Kerr modes with frequency doubling on an infinite chain of linked triangles

The a are boson annihilation operators, with no limit on the numbers n = a†a. H is the sum of h over all shifts of the site numbers by multiples of 3. Enclose the ground-state energy per cell, e₀, for
  (a) h = −8a₁†a₁ − 4a₂†a₂ − 4a₃†a₃ + 2a₁†²a₁² + 2a₂†²a₂² + 2a₃†²a₃² − (4a₃ + a₂†²a₁ + 4a₃†²a₁ + 4a₃†²a₂ + 4a₄†²a₃ + h.c.)
  (b) h = −2a₁†a₁ + 4a₂†a₂ − 2a₃†a₃ + 3a₁†²a₁² + 3a₂†²a₂² + a₃†²a₃² − (3a₂ + 3a₃ + 2a₂†²a₁ + 2a₃†²a₁ + 2a₃†²a₂ + 2a₄†²a₃ + h.c.)
  (c) h = 6a₁†a₁ + 6a₂†a₂ + 6a₃†a₃ + 2a₁†²a₁² + 3a₂†²a₂² + 2a₃†²a₃² − (12a₁ + 12a₂ + 8a₃ + 3a₂†²a₁ + 2a₃†²a₁ + a₃†²a₂ + a₄†²a₃ + h.c.)
  (d) h = 4a₁†a₁ + 4a₂†a₂ + 4a₃†a₃ + 3a₁†²a₁² + a₂†²a₂² + 3a₃†²a₃² − (6a₁ + 6a₂ + 4a₃ + 4a₂†²a₁ + a₃†²a₁ + 4a₃†²a₂ + 6a₄†²a₃ + h.c.)

Bounds are rounded outwards (lower ones down, upper ones up). Percentages come from the rounded numbers as printed.

(a) With |A|² = A†A, put each term that changes the n's into a square:
  (1/2)|2a₁ − a₂²|² = 2a₁†a₁ + (1/2)a₂†²a₂² − (a₂†²a₁ + h.c.)
  (2/3)|6a₁ − a₃²|² = 24a₁†a₁ + (2/3)a₃†²a₃² − (4a₃†²a₁ + h.c.)
  (2/3)|6a₂ − a₃²|² = 24a₂†a₂ + (2/3)a₃†²a₃² − (4a₃†²a₂ + h.c.)
  |4a₃ − a₄²|² = 16a₃†a₃ + a₄†²a₄² − (4a₄†²a₃ + h.c.)
  |−4 + a₃|² = 16 + a₃†a₃ − (4a₃ + h.c.)
Since a†²a² = n(n − 1), what is left, up to shifts, is −16 and a function of each whole number n:
  n₁(n₁ − 1) − 34n₁ ≥ −306, at n₁ = 17
  (3/2)n₂(n₂ − 1) − 28n₂ ≥ −145, at n₂ = 10
  (2/3)n₃(n₃ − 1) − 21n₃ ≥ −176, at n₃ = 16
The squares are nonnegative, so adding all this gives e₀ ≥ −643.

For an upper bound, take coherent states with α = (4, 3, 4.5) in every cell, which replace each a and a† by its α. Then ⟨h⟩ = −8·16 − 4·9 − 4·20.25 + 2·256 + 2·81 + 2·410.0625 − 8·4.5 − 2·36 − 8·81 − 8·60.75 − 8·72 = −568.875.

Hence −643 ≤ e₀ ≤ −568.875, a gap of 13% of the trial energy's depth below the vacuum (at 0).

(b) Take
  (1/6)|4a₁ − 3a₂²|² = (8/3)a₁†a₁ + (3/2)a₂†²a₂² − (2a₂†²a₁ + h.c.)
  (1/3)|6a₁ − a₃²|² = 12a₁†a₁ + (1/3)a₃†²a₃² − (2a₃†²a₁ + h.c.)
  (1/3)|6a₂ − a₃²|² = 12a₂†a₂ + (1/3)a₃†²a₃² − (2a₃†²a₂ + h.c.)
  (1/3)|3a₃ − 2a₄²|² = 3a₃†a₃ + (4/3)a₄†²a₄² − (2a₄†²a₃ + h.c.)
  (3/2)|−2 + a₂|² = 6 + (3/2)a₂†a₂ − (3a₂ + h.c.)
  |−3 + a₃|² = 9 + a₃†a₃ − (3a₃ + h.c.)
What is left, up to shifts, is −15 and
  (5/3)n₁(n₁ − 1) − (50/3)n₁ ≥ −50, at n₁ = 5
  (3/2)n₂(n₂ − 1) − (19/2)n₂ ≥ −20, at n₂ = 4
  (1/3)n₃(n₃ − 1) − 6n₃ ≥ −30, at n₃ = 9
So e₀ ≥ −115.

For an upper bound, take coherent states with α = (2.2, 1.8, 3.2) in every cell. Then ⟨h⟩ = −2·4.84 + 4·3.24 − 2·10.24 + 3·23.4256 + 3·10.4976 + 104.8576 − 6·1.8 − 6·3.2 − 4·7.128 − 4·22.528 − 4·18.432 − 4·15.488 = −94.8768.

Hence −115 ≤ e₀ ≤ −94.8768, a gap of 21% of the trial energy's depth below the vacuum (at 0).

(c) Take
  (3/20)|5a₁ − 4a₂²|² = (15/4)a₁†a₁ + (12/5)a₂†²a₂² − (3a₂†²a₁ + h.c.)
  |2a₁ − a₃²|² = 4a₁†a₁ + a₃†²a₃² − (2a₃†²a₁ + h.c.)
  (1/20)|5a₂ − 4a₃²|² = (5/4)a₂†a₂ + (4/5)a₃†²a₃² − (a₃†²a₂ + h.c.)
  (1/2)|2a₃ − a₄²|² = 2a₃†a₃ + (1/2)a₄†²a₄² − (a₄†²a₃ + h.c.)
  (4/5)|−5 + 3a₁|² = 20 + (36/5)a₁†a₁ − (12a₁ + h.c.)
  (4/5)|−5 + 3a₂|² = 20 + (36/5)a₂†a₂ − (12a₂ + h.c.)
  (8/15)|−5 + 3a₃|² = 40/3 + (24/5)a₃†a₃ − (8a₃ + h.c.)
What is left, up to shifts, is −160/3 and
  (3/2)n₁(n₁ − 1) − (179/20)n₁ ≥ −357/20, at n₁ = 3
  (3/5)n₂(n₂ − 1) − (49/20)n₂ ≥ −15/4, at n₂ = 3
  (1/5)n₃(n₃ − 1) − (4/5)n₃ ≥ −6/5, at n₃ = 2
So e₀ ≥ −1142/15 ≥ −76.1334.

For an upper bound, take coherent states with α = (1.6, 1.6, 1.6) in every cell. Then ⟨h⟩ = 6·2.56 + 6·2.56 + 6·2.56 + 2·6.5536 + 3·6.5536 + 2·6.5536 − 24·1.6 − 24·1.6 − 16·1.6 − 6·4.096 − 4·4.096 − 2·4.096 − 2·4.096 = −67.7888.

Hence −76.1334 ≤ e₀ ≤ −67.7888, a gap of 12% of the trial energy's depth below the vacuum (at 0).

(d) Take
  (2/3)|6a₁ − a₂²|² = 24a₁†a₁ + (2/3)a₂†²a₂² − (4a₂†²a₁ + h.c.)
  (1/3)|3a₁ − a₃²|² = 3a₁†a₁ + (1/3)a₃†²a₃² − (a₃†²a₁ + h.c.)
  2|2a₂ − a₃²|² = 8a₂†a₂ + 2a₃†²a₃² − (4a₃†²a₂ + h.c.)
  2|3a₃ − a₄²|² = 18a₃†a₃ + 2a₄†²a₄² − (6a₄†²a₃ + h.c.)
  (3/2)|−4 + a₁|² = 24 + (3/2)a₁†a₁ − (6a₁ + h.c.)
  2|−3 + a₂|² = 18 + 2a₂†a₂ − (6a₂ + h.c.)
  (4/3)|−3 + a₃|² = 12 + (4/3)a₃†a₃ − (4a₃ + h.c.)
What is left, up to shifts, is −54 and
  n₁(n₁ − 1) − (49/2)n₁ ≥ −325/2, at n₁ = 13
  (1/3)n₂(n₂ − 1) − 6n₂ ≥ −30, at n₂ = 9
  (2/3)n₃(n₃ − 1) − (46/3)n₃ ≥ −96, at n₃ = 12
So e₀ ≥ −685/2 = −342.5.

For an upper bound, take coherent states with α = (3, 4, 3) in every cell. Then ⟨h⟩ = 4·9 + 4·16 + 4·9 + 3·81 + 256 + 3·81 − 12·3 − 12·4 − 8·3 − 8·48 − 2·27 − 8·36 − 12·27 = −280.

Hence −342.5 ≤ e₀ ≤ −280, a gap of 22% of the trial energy's depth below the vacuum (at 0).